Rabi model: sixth level of a sector

A doublet (σz = ±1, σ₊ = σ₋† = |↑⟩⟨↓|) couples to an untruncated oscillator a. In units of a's quantum,
H = a†a + 2.5σz + 0.4(a + a†)(σ₊ + σ₋).
Enclose the sixth-lowest eigenvalue E among the states that H connects to |0,↓⟩ (no quanta).

Bounds are rounded outwards (lower ones down, upper ones up). Gaps come from the printed numbers.

aσ₊ annihilates |0,↓⟩, and a†σ₊ and a†σ₋ alternately generate |0,↓⟩, |1,↑⟩, |2,↓⟩, |3,↑⟩, |4,↓⟩, …. In this chain d(n) = ⟨n|H|n⟩ and β(n) = ⟨n−1|H|n⟩², counting sites from 0.
|2j,↓⟩: d(2j) = 2j − 2.5, β(2j) = 0.16(2j).
|2j+1,↑⟩: d(2j+1) = (2j+1) + 2.5 = 2j + 3.5, β(2j+1) = 0.16(2j+1).
Thus d = −2.5, 3.5, −0.5, 5.5, 1.5, 7.5, 3.5, 9.5, … and β = 0, 0.16, 0.32, 0.48, 0.64, 0.8, 0.96, 1.12, ….

For any weight q > 0, a link can lower the energy by at most qψ(n)² + (β/q)ψ(n−1)², by a completed square. So H ≥ diag R, with R(n) = d(n) − q(n) − β(n+1)/q(n+1) and q(0) = 0. For the tail, q(2j) = 0.2(2j) and q(2j+1) = 0.625(2j+1) give
R(2j) = 2j − 2.5 − 0.2(2j) − 0.256 = 1.6j − 2.756,
R(2j+1) = 2j + 3.5 − 0.625(2j+1) − 0.8 = 0.75j + 2.075.
Beyond site 11, R(n) ≥ R(13) = 6.575 ≥ x = 5, so there the pivots of H − x, eliminated inwards by p(n) = d(n) − x − β(n+1)/p(n+1), are at least q(n). From q(12) = 2.4, rounding down:
p(11): 8.5 − 1.92/2.4 → 7.7
p(10): 2.5 − 1.76/7.7 → 2.271
p(9): 6.5 − 1.6/2.271 → 5.795
p(8): 0.5 − 1.44/5.795 → 0.251
p(7): 4.5 − 1.28/0.251 → −0.6
p(6): −1.5 + 1.12/0.6 → 0.366
p(5): 2.5 − 0.96/0.366 → −0.123
p(4): −3.5 + 0.8/0.123 → 3.004
p(3): 0.5 − 0.64/3.004 → 0.286
p(2): −5.5 − 0.48/0.286 → −7.179
p(1): −1.5 + 0.32/7.179 → −1.456
p(0): −7.5 + 0.16/1.456 → −7.391
With five negative pivots, Sylvester's law of inertia allows at most five levels below x, so E ≥ 5.

Cutting the chain after site 11 can only raise each level (Ritz). At x = 5.002, rounding up:
p(11): 8.498 → 8.498
p(10): 2.498 − 1.76/8.498 → 2.291
p(9): 6.498 − 1.6/2.291 → 5.8
p(8): 0.498 − 1.44/5.8 → 0.25
p(7): 4.498 − 1.28/0.25 → −0.622
p(6): −1.502 + 1.12/0.622 → 0.299
p(5): 2.498 − 0.96/0.299 → −0.712
p(4): −3.502 + 0.8/0.712 → −2.378
p(3): 0.498 + 0.64/2.378 → 0.768
p(2): −5.502 − 0.48/0.768 → −6.127
p(1): −1.502 + 0.32/6.127 → −1.449
p(0): −7.502 + 0.16/1.449 → −7.391
Six are negative, so E < 5.002.

Likewise, with more digits and enough sites to converge, for levels 1 to 7:
level | uncoupled | lower | upper
1 | −2.5 | −2.5273 | −2.5272
2 | −0.5 | −0.6575 | −0.6574
3 | 1.5 | 1.2216 | 1.2217
4 | 3.5 | 3.1082 | 3.1083
5 | 3.5 | 3.6003 | 3.6004
6 | 5.5 | 5.0007 | 5.0008
7 | 5.5 | 5.7186 | 5.7187
Levels 4 and 5 stay at least 0.492 apart.

Levels 5 to 7 have the mean spacing D ≈ 1.06. Each row is a separate certificate, whose pivots keep more digits than the worked ones.
last site kept | lower (pivots) | upper (chain cut there) | gap/D | time
5 | 2.04 (tail) | 7.64 | 5.3 | 3 ms
6 | 3.64 (tail) | 5.72 | 2.0 | 3 ms
8 | 4.99 | 5.24 | 0.24 | 3 ms
10 | 5.0002 | 5.0031 | 0.0027 | 4 ms
12 | 5.0007193 | 5.0007276 | 7.8e-6 | 4 ms
14 | 5.0007210524 | 5.0007210620 | 9.1e-9 | 3 ms
(tail): set by the least R further out.

The uncertified eigenvector's largest weights are 89.0% on |8,↓⟩, 4.4% on |7,↑⟩ and 3.8% on |9,↑⟩, with ⟨a†a⟩ ≈ 7.98 and ⟨σz⟩ ≈ −0.832.